Spectral gap of a quantum graph with 13 vertices and 18 wires

The wires are AB, AC, AD, AJ, BG, BI, CE, CK, DG, DL, EF, EG, EH, FH, FI, GJ, HJ, IM of length 1. The Hamiltonian is −d²/dx², with ψ continuous and outgoing slopes that add up to zero at each vertex, so λ₁ = 0. Bound the gap λ₂. How far does it fall when a wire is cut at its midpoint?

Bounds are rounded outwards (lower ones down, upper ones up). Percentages and ratios come from the printed bounds.

Cutting CK, DL or IM disconnects the graph, so rearrangement compares it only with an interval of the same length 18 (Nicaise): λ₂ ≥ π²/324 ≥ 0.0304.

From above, take ψ linear on each wire, with A = −3, B = 1, C = −3, D = −6, E = 1, F = 5, G = −2, H = 2, I = 8, J = −1, K = −4, L = −8, M = 11.

wire | ℓ | ∫ψ′² | ∫ψ | ∫ψ²
AB | 1 | 16 | −1 | 7/3
AC | 1 | 0 | −3 | 9
AD | 1 | 9 | −9/2 | 21
AJ | 1 | 4 | −2 | 13/3
BG | 1 | 9 | −1/2 | 1
BI | 1 | 49 | 9/2 | 73/3
CE | 1 | 16 | −1 | 7/3
CK | 1 | 1 | −7/2 | 37/3
DG | 1 | 16 | −4 | 52/3
DL | 1 | 4 | −7 | 148/3
EF | 1 | 16 | 3 | 31/3
EG | 1 | 9 | −1/2 | 1
EH | 1 | 1 | 3/2 | 7/3
FH | 1 | 9 | 7/2 | 13
FI | 1 | 9 | 13/2 | 43
GJ | 1 | 1 | −3/2 | 7/3
HJ | 1 | 9 | 1/2 | 1
IM | 1 | 9 | 19/2 | 91
all | 18 | 187 | 1/2 | 922/3

With its mean removed, λ₂ ≤ 187/(922/3 − (1/2)²/18) = 13464/22127 ≤ 0.6085.

On all such functions, ∫ψ′² − 0.6∫ψ² has the diagonal (3.2, 2.4, 2.4, 2.4, 3.2, 2.4, 3.2, 2.4, 2.4, 2.4, 0.8, 0.8, 0.8) and the off-diagonals −1.1 for ℓ = 1. Of its pivots 3.20, 2.02, 1.95, 1.85, 2.55, 1.92, 0.627, −1.30, 6.51, 4.52, 0.342, 0.214, 0.011, one is negative, so these functions' gap exceeds 0.6. The rest of a general ψ vanishes at the vertices, adds its energy without a cross term, and costs at least π². By Cauchy–Schwarz, 1/λ₂ ≤ 1/0.6 + 1/π², so λ₂ ≥ 0.5656. Dividing the wires into equal elements, the same two arguments give:

length | nodes | lower | upper | width/upper | time
1 | 13 | 0.569 | 0.605 | 6.0% | 1 ms
1/2 | 31 | 0.5746 | 0.5832 | 1.5% | 2 ms
1/4 | 67 | 0.5758 | 0.5780 | 0.38% | 4 ms
1/8 | 139 | 0.57613 | 0.57667 | 0.094% | 10 ms

On a wire of length ℓ, a solution of energy k² is fixed by its end values, which allows an exact count. The number of levels below k² is Σ⌊kℓ/π⌋ plus the number of negative Gaussian pivots of the vertex matrix with diagonal Σ cot kℓ and off-diagonals −1/sin kℓ.

Here every kℓ is below π, so only the pivots count.

k | pivots, A to M | count
0.75909 | 4.22, 2.66, 2.57, 2.43, 3.35, 2.53, 0.791, −1.91, 8.22, 5.88, 0.446, 0.275, 5.7×10⁻⁵ | 1
0.75911 | 4.22, 2.66, 2.57, 2.43, 3.35, 2.53, 0.790, −1.91, 8.22, 5.88, 0.446, 0.275, −5.7×10⁻⁵ | 2

The count alone gives 0.576217 ≤ λ₂ ≤ 0.576248, and its lower bound is 19 times the first one.

A cut only removes a constraint, so it cannot raise λ₂. The same count is repeated for each wire that lies on a loop.

cut | trial ψ at its vertices | new λ₂ ≥ | new λ₂ ≤ | change of midpoint
BI | 1, 8 | 0.27101 | 0.27102 | −53%
AB | −3, 1 | 0.41755 | 0.41756 | −28%
CE | −3, 1 | 0.33606 | 0.33607 | −42%
DG | −6, −2 | 0.36284 | 0.36285 | −37%
EF | 1, 5 | 0.44641 | 0.44642 | −23%
AD | −3, −6 | 0.38057 | 0.38059 | −34%
BG | 1, −2 | 0.47115 | 0.47116 | −18%
EG | 1, −2 | 0.44895 | 0.44897 | −22%
FH | 5, 2 | 0.48872 | 0.48873 | −15%
FI | 5, 8 | 0.30860 | 0.30861 | −46%
HJ | 2, −1 | 0.43677 | 0.43678 | −24%
AJ | −3, −1 | 0.52468 | 0.52469 | −8.9%
EH | 1, 2 | 0.55897 | 0.55898 | −3.0%
GJ | −2, −1 | 0.57234 | 0.57235 | −0.67%
AC | −3, −3 | 0.34114 | 0.34115 | −41%

Among these, the largest fall is 53%, for BI.